A dilute three-dimensional Bose gas with a hard core and one repulsive step

Spinless bosons fill space, with ħ = mass = 1 and a pair potential v(r) that is infinite for r < 0.3, 2.25 up to r = 1 and 0 beyond. We bound the ground-state energy per particle, e, in the thermodynamic limit, at the densities n = 0.0002, n = 5×10⁻⁷, n = 2×10⁻¹¹ and n = 10⁻¹⁵.

Bounds on e are rounded outwards (lower ones down, upper ones up), and the gaps between them come from the printed numbers. Each k² is rounded down.

Solve ∇²f = vf outwards, with sinh(κr)/r and cosh(κr)/r, κ = √v: κ = 1.5 gives f′/f = 0.9186 at r = 1. Matching 1 − a/r gives the scattering length a = 0.9186/1.9186 = 0.4788. Energies marked * are in units of the dilute limit, 2πna.

Dyson's lemma. If −∇²f + vf = k²f has f > 0 and f′ ≥ 0 up to R, then integrating along rays in the other particles' Voronoi cells gives H ≥ k²X/2, where X counts the particles with a neighbour within R. The others form a packing, so their share is at most √2/(nR³) (Hales), and e ≥ k²(1 − share)/2.

From above, take such an f with f′(b) just above 0, scaled to 1 from b on. Its product over pairs has e = (n/2)∫g(v − ½∇²ln f) (Jackson–Feenberg). The bracket is nonnegative, and as f ≤ 1 the pair distribution obeys g ≤ f²/(1 − h)², with h = n∫(1 − f²). So e ≤ e₂/(1 − h)², where e₂ = (n/2)∫(f′² + vf²).

Quantity | n = 0.0002 | n = 5×10⁻⁷ | n = 2×10⁻¹¹ | n = 10⁻¹⁵
na³ | 0.0000220 | 5.49×10⁻⁸ | 2.20×10⁻¹² | 1.10×10⁻¹⁶
R | 24 | 180 | 5500 | 150000
k² | 0.000107 | 2.47×10⁻⁷ | 8.63×10⁻¹² | 4.25×10⁻¹⁶
packed share | 0.5115 | 0.485 | 0.425 | 0.419
e* ≥ | 0.0434 | 0.0422 | 0.0412 | 0.0410
b | 8 | 60 | 2000 | 50000
h | 0.01588 | 0.00218 | 0.0000965 | 3.02×10⁻⁶
e₂* | 1.07647 | 1.00965 | 1.0003 | 1.0000
e* ≤ | 1.1115 | 1.0141 | 1.0005 | 1.0001

Cells (Lieb–Yngvason). In Neumann cells of side ℓ, keep a share η of the kinetic energy, with gap Δ = ηπ²/(2ℓ²), and turn the rest into UX, with U = (1 − η)k²/2. In the constant state |0⟩ of p particles, let q be the chance that a pair is within R, and q₀ ≤ 1 its value without walls. Then ⟨X⟩ ≥ x = p(q/q₀)(1 − (1 − q₀)^(p−1)), and counting pairs gives ⟨X²⟩/⟨X⟩ ≤ w = min(p, p(p − 1)q[2 + (p − 2)(4q₀ + (p − 3)q)]/x). Since X ≥ X|0⟩⟨0|X/⟨X⟩, the cell's energy Eₚ is at least the smaller root of E² − (Δ + Uw)E + ΔUx, and E₁ = 0. If Eₚ ≥ μp − c up to a p at which Eₚ ≥ μp, superadditivity extends that to all p, and e ≥ μ − c/(nℓ³). The tables show a few p, and their x, w and Eₚ* use unrounded inputs.

n = 0.0002: ℓ = 22, R = 9.3, k² = 0.00196 and η = 0.34 give Δ* = 5.76, U* = 1.07 and q = 0.1866. Take μ* = 0.2975.
p | 2 | 4 | 6
x | 0.3732 | 1.605 | 3.010
w | 2.000 | 4.000 | 6.000
Eₚ* | 0.3038 | 1.111 | 1.789
Eₚ* − μ*p | −0.2912 | −0.079 | 0.004
The worst of all p ≤ 6 is p = 1, so e* ≥ 0.2975 − 0.2975/2.1296, which certifies 0.157.

n = 5×10⁻⁷: ℓ = 200, R = 53, k² = 0.0000098 and η = 0.29 give Δ* = 23.8, U* = 2.31 and q = 0.05675. Take μ* = 0.5405.
p | 2 | 3 | 10 | 16
x | 0.1135 | 0.3272 | 3.773 | 8.200
w | 2.000 | 2.406 | 10.00 | 16.00
Eₚ* | 0.2215 | 0.6267 | 4.946 | 8.651
Eₚ* − μ*p | −0.8595 | −0.9948 | −0.459 | 0.003
The worst of all p ≤ 16 is p = 3, so e* ≥ 0.5405 − 0.9948/4, which certifies 0.291.

n = 2×10⁻¹¹: ℓ = 9200, R = 1100, k² = 1.08×10⁻⁹ and η = 0.14 give Δ* = 136, U* = 7.72 and q = 0.006235. Take μ* = 1.157.
p | 2 | 8 | 16 | 30 | 44
x | 0.01247 | 0.3418 | 1.424 | 4.914 | 10.19
w | 2.000 | 2.410 | 3.716 | 8.296 | 16.15
Eₚ* | 0.08647 | 2.356 | 9.636 | 30.40 | 50.95
Eₚ* − μ*p | −2.22753 | −6.9 | −8.876 | −4.31 | 0.042
The worst of all p ≤ 44 is p = 16, so e* ≥ 1.157 − 8.876/15.57376, which certifies 0.587.

n = 10⁻¹⁵: ℓ = 360000, R = 23000, k² = 1.18×10⁻¹³ and η = 0.058 give Δ* = 734, U* = 18.5 and q = 0.001016. Take μ* = 1.582.
p | 2 | 23 | 47 | 111 | 174
x | 0.002031 | 0.5080 | 2.142 | 11.69 | 27.87
w | 2.000 | 2.547 | 4.312 | 15.31 | 35.78
Eₚ* | 0.03573 | 8.922 | 37.43 | 192.2 | 368.0
Eₚ* − μ*p | −3.12827 | −27.464 | −36.924 | 16.598 | 92.732
The worst of all p ≤ 174 is p = 47, so e* ≥ 1.582 − 36.924/46.656, which certifies 0.790.

Result | n = 0.0002 | n = 5×10⁻⁷ | n = 2×10⁻¹¹ | n = 10⁻¹⁵
e* ≥, cells reoptimized for Temple's Ux(Δ − Uw)/(Δ − Ux) | 0.133 | 0.260 | 0.575 | 0.787
best gap/upper bound | 86% | 71% | 41% | 21%